A particle in a wavy disc with the harmonics 1, 2 and 3

A hard wall follows (1.25ρ cos t, ρ sin t), with ρ = 1 + 0.15 cos t − 0.1 cos 2t + 0.1 cos 3t. Bound the lowest eigenvalue λ of the continuum −∇² inside.

Bounds, including those on the sums u and v, are rounded outwards (lower ones down, upper ones up). Percentages come from the printed bounds.

The area is 1.2765625π, so Faber–Krahn gives λ ≥ 4.530. In polar coordinates, these two sums solve −∇²ψ = k²ψ exactly, for k = 2.14 and 2.21:

u = J₀(2.14r) + 0.3 J₁(2.14r) cos θ + 0.02 J₂(2.14r) cos 2θ + 0.71 J₃(2.14r) cos 3θ − 0.43 J₄(2.14r) cos 4θ + 1.6 J₅(2.14r) cos 5θ − 4.1 J₆(2.14r) cos 6θ
v = J₀(2.21r) + 0.42 J₁(2.21r) cos θ − 0.05 J₂(2.21r) cos 2θ + 0.75 J₃(2.21r) cos 3θ − 0.42 J₄(2.21r) cos 4θ + 1.4 J₅(2.21r) cos 5θ − 3.6 J₆(2.21r) cos 6θ

Along the part of the wall that symmetry doesn't repeat, with each term rounded to three decimals and left out if that gives zero:

t | r, θ | u on the wall | v on the wall
0° | 1.438, 0.0° | −0.285 + 0.093 + 0.010 + 0.229 − 0.061 + 0.076 − 0.053 = 0.009 | −0.314 + 0.114 − 0.024 + 0.254 − 0.066 + 0.076 − 0.056 = −0.016
15° | 1.394, 12.1° | −0.254 + 0.101 + 0.009 + 0.175 − 0.037 + 0.033 − 0.014 = 0.013 | −0.286 + 0.127 − 0.022 + 0.195 − 0.040 + 0.033 − 0.014 = −0.007
30° | 1.288, 24.8° | −0.167 + 0.116 + 0.006 + 0.051 + 0.007 − 0.027 + 0.025 = 0.011 | −0.203 + 0.150 − 0.016 + 0.057 + 0.008 − 0.027 + 0.026 = −0.005
45° | 1.172, 38.7° | −0.052 + 0.116 + 0.002 − 0.068 + 0.029 − 0.031 + 0.011 = 0.007 | −0.092 + 0.155 − 0.005 − 0.077 + 0.031 − 0.031 + 0.011 = −0.008
60° | 1.095, 54.2° | 0.033 + 0.093 − 0.003 − 0.127 + 0.020 − 0.010 = 0.006 | −0.007 + 0.127 + 0.007 − 0.144 + 0.022 − 0.010 = −0.005
75° | 1.074, 71.5° | 0.056 + 0.051 − 0.007 − 0.105 − 0.007 + 0.021 − 0.004 = 0.005 | 0.016 + 0.070 + 0.017 − 0.120 − 0.007 + 0.022 − 0.004 = −0.006
90° | 1.100, 90.0° | 0.027 − 0.008 − 0.026 + 0.012 = 0.005 | −0.014 + 0.022 − 0.028 + 0.013 = −0.007
105° | 1.139, 108.5° | −0.017 − 0.049 − 0.007 + 0.120 − 0.008 − 0.028 − 0.005 = 0.006 | −0.057 − 0.066 + 0.018 + 0.136 − 0.009 − 0.028 − 0.006 = −0.012
120° | 1.148, 125.8° | −0.027 − 0.089 − 0.003 + 0.141 + 0.024 − 0.013 = 0.033 | −0.067 − 0.120 + 0.007 + 0.160 + 0.026 − 0.014 = −0.008
135° | 1.092, 141.3° | 0.036 − 0.125 + 0.002 + 0.058 + 0.023 + 0.022 + 0.007 = 0.023 | −0.004 − 0.170 − 0.005 + 0.066 + 0.025 + 0.023 + 0.008 = −0.057
150° | 0.978, 155.2° | 0.171 − 0.155 + 0.005 − 0.028 + 0.003 + 0.008 + 0.005 = 0.009 | 0.132 − 0.214 − 0.013 − 0.031 + 0.003 + 0.008 + 0.006 = −0.109
165° | 0.862, 167.9° | 0.314 − 0.171 + 0.006 − 0.060 − 0.007 − 0.004 − 0.001 = 0.077 | 0.279 − 0.239 − 0.015 − 0.069 − 0.008 − 0.004 − 0.001 = −0.057
180° | 0.813, 180.0° | 0.376 − 0.174 + 0.006 − 0.064 − 0.009 − 0.006 − 0.002 = 0.127 | 0.343 − 0.244 − 0.015 − 0.074 − 0.010 − 0.006 − 0.002 = −0.008

A fine grid with a bound on the second derivative proves u ≥ 0.0027 and v ≤ −0.0041 on the whole wall. As v(0) = 1, a nodal domain of v lies inside, so λ ≤ 2.21² = 4.8841. If u were negative somewhere inside, that nodal domain would have the level 2.14², and so by Faber–Krahn an area of at least 1.262π. For r ≤ 0.15, |Jₘ(x)| ≤ (x/2)ᵐ/m! gives u ≥ J₀(0.321) − 0.049 > 0. The remaining area 1.2540625π is too small. So u is positive, and by Barta λ ≥ 2.14² = 4.5796. Linear programs for the coefficients, which must leave a margin for the gaps in the grid, give:

highest order | lower | upper | gap/upper | time
0 | 2.79 | 8.77 | 68% | 0.2 s
1 | 3.60 | 5.83 | 38% | 0.3 s
2 | 3.74 | 5.82 | 36% | 0.5 s
4 | 4.51 | 4.94 | 8.7% | 0.6 s
7 | 4.63 | 4.83 | 4.1% | 0.8 s
11 | 4.683 | 4.780 | 2.0% | 1.0 s
17 | 4.706 | 4.758 | 1.1% | 1.6 s

The best lower bound, 4.706, beats Faber–Krahn by 3.9%.